Casimir bounds for a Heisenberg magnet on a graph of six sites and eight bonds

Site i has spin sᵢ and spin vector Sᵢ (ħ = 1). Enclose the lowest eigenvalue E₀ of
  (a) H = S₁·S₂ + S₁·S₃ + 4S₁·S₄ + 3S₂·S₅ + S₃·S₄ + 3S₃·S₅ + 3S₄·S₅ + 3S₅·S₆, with all spins 1
  (b) H = S₁·S₂ + S₁·S₃ + S₁·S₄ + S₂·S₅ + S₃·S₄ + S₃·S₅ + S₄·S₅ + S₅·S₆, with spin 1 on sites 1 and 6; 2 on sites 2 and 5; 3/2 on sites 3 and 4
  (c) H = S₁·S₂ + S₁·S₃ + S₁·S₄ + S₂·S₅ + S₃·S₄ + S₃·S₅ + S₄·S₅ + S₅·S₆, with all spins 1/2

Bounds are rounded outwards (lower ones down, upper ones up). Percentages come from the rounded numbers as printed.

(a) Giving each term its own lowest eigenvalue, E₀ ≥ −38. Larger blocks can do better, and the addition of angular momenta solves some of them.

If the spins of two groups of sites add up to p ≥ q, the scalar product of their spin vectors is at least −q(p + 1). Allowing stars (a site with some of its neighbours), write H as the sum of the left sides in
  2S₁·S₄ ≥ −2·1·2 = −4
  S₁·(S₂ + S₃ + S₄) ≥ −1·4 = −4
  S₄·(S₁ + S₃) ≥ −1·3 = −3
  3S₅·(S₂ + S₃ + S₄ + S₆) ≥ −3·1·5 = −15
The shared terms add up: 2 + 1 + 1 = 4 for S₁·S₄. So E₀ ≥ −26.

Over all pairs of a group with total spin S, Σ Sᵢ·Sⱼ = [S(S+1) − Σ sᵢ(sᵢ+1)]/2. Allowing fully connected groups, write H as the sum of the left sides in
  2S₁·S₄ ≥ −4
  S₁·(S₂ + S₄) ≥ −3
  3S₅·(S₂ + S₃ + S₄ + S₆) ≥ −15
  S₁·S₃ + S₁·S₄ + S₃·S₄ ≥ (0 − 3·2)/2 = −3
Here 2 + 1 + 1 = 4 for S₁·S₄. So E₀ ≥ −25. Allowing bipartite blocks (two groups with every bond between them) gains nothing.

For an upper bound, take the state with
  S₁ + S₅ (spin 2) and S₂ + S₃ + S₄ + S₆ (spin 4) coupled to spin 2 up, with scalar product −10 and ⟨S₁ᶻ⟩ = ⟨S₅ᶻ⟩ = −2/3, ⟨S₂ᶻ⟩ = ⟨S₃ᶻ⟩ = ⟨S₄ᶻ⟩ = ⟨S₆ᶻ⟩ = 5/6
In a group of sites at its largest spin p, Sᵢ acts as sᵢ/p times the group's spin, and an inner bond gives sᵢsⱼ. The moments follow from a rule: if spins p and q are coupled to total spin S with Sᶻ = S, the first has the mean z component [S(S+1) + p(p+1) − q(q+1)]/(2S + 2). This gives ⟨H⟩ = −5/4 − 5/4 + 4·(−5/4) + 3·(−5/4) + 1 + 3·(−5/4) + 3·(−5/4) + 3·(−5/4) = −43/2 = −21.5.

Hence −25 ≤ E₀ ≤ −21.5, a gap of 16% of the trial energy's depth below the spectrum's mean (at 0). Numerically (uncertified) E₀ ≈ −22.5202, so the lower bound has 71% of the slack.

(b) Term by term, E₀ ≥ −119/4.

Allowing stars, write H as the sum of the left sides in
  S₃·S₄ ≥ −(3/2)·(5/2) = −15/4
  S₁·(S₂ + S₃ + S₄) ≥ −1·6 = −6
  S₅·(S₂ + S₃ + S₄ + S₆) ≥ −2·7 = −14
So E₀ ≥ −95/4 = −23.75.

Allowing fully connected groups, write H as the sum of the left sides in
  S₁·(S₂ + S₃ + S₄) ≥ −6
  S₅·(S₂ + S₆) ≥ −2·4 = −8
  S₃·S₄ + S₃·S₅ + S₄·S₅ ≥ (0 − 2·(15/4) − 6)/2 = −27/4
So E₀ ≥ −83/4 = −20.75. Allowing bipartite blocks gains nothing.

For an upper bound, take the state with
  S₂ + S₃ + S₄ + S₆ (spin 6) and S₁ + S₅ (spin 3) coupled to spin 3 up, with scalar product −21 and ⟨S₁ᶻ⟩ = −3/4, ⟨S₂ᶻ⟩ = 7/4, ⟨S₃ᶻ⟩ = ⟨S₄ᶻ⟩ = 21/16, ⟨S₅ᶻ⟩ = −3/2, ⟨S₆ᶻ⟩ = 7/8
This gives ⟨H⟩ = −7/3 − 7/4 − 7/4 − 14/3 + 9/4 − 7/2 − 7/2 − 7/3 = −211/12 ≤ −17.5833.

Hence −20.75 ≤ E₀ ≤ −17.5833, a gap of 18% of the trial energy's depth below the spectrum's mean (at 0). Numerically E₀ ≈ −17.6998, so the lower bound has 96% of the slack.

(c) Term by term, E₀ ≥ −6.

Allowing stars, write H as the sum of the left sides in
  S₃·S₄ ≥ −(1/2)·(3/2) = −3/4
  S₁·(S₂ + S₃ + S₄) ≥ −(1/2)·(5/2) = −5/4
  S₅·(S₂ + S₃ + S₄ + S₆) ≥ −(1/2)·3 = −3/2
So E₀ ≥ −7/2 = −3.5.

Allowing fully connected groups, write H as the sum of the left sides in
  S₁·S₂ ≥ −3/4
  S₅·(S₂ + S₃ + S₄ + S₆) ≥ −3/2
  S₁·S₃ + S₁·S₄ + S₃·S₄ ≥ (3/4 − 3·(3/4))/2 = −3/4
So E₀ ≥ −3. Allowing bipartite blocks gains nothing.

For an upper bound, take the state with
  S₁ + S₅ (spin 1) and S₂ + S₃ + S₄ + S₆ (spin 2) coupled to spin 1 up, with scalar product −3 and ⟨S₁ᶻ⟩ = ⟨S₅ᶻ⟩ = −1/4, ⟨S₂ᶻ⟩ = ⟨S₃ᶻ⟩ = ⟨S₄ᶻ⟩ = ⟨S₆ᶻ⟩ = 3/8
This gives ⟨H⟩ = −3/8 − 3/8 − 3/8 − 3/8 + 1/4 − 3/8 − 3/8 − 3/8 = −19/8 = −2.375.

Hence −3 ≤ E₀ ≤ −2.375, a gap of 26% of the trial energy's depth below the spectrum's mean (at 0). Numerically E₀ ≈ −2.4730, so the lower bound has 84% of the slack.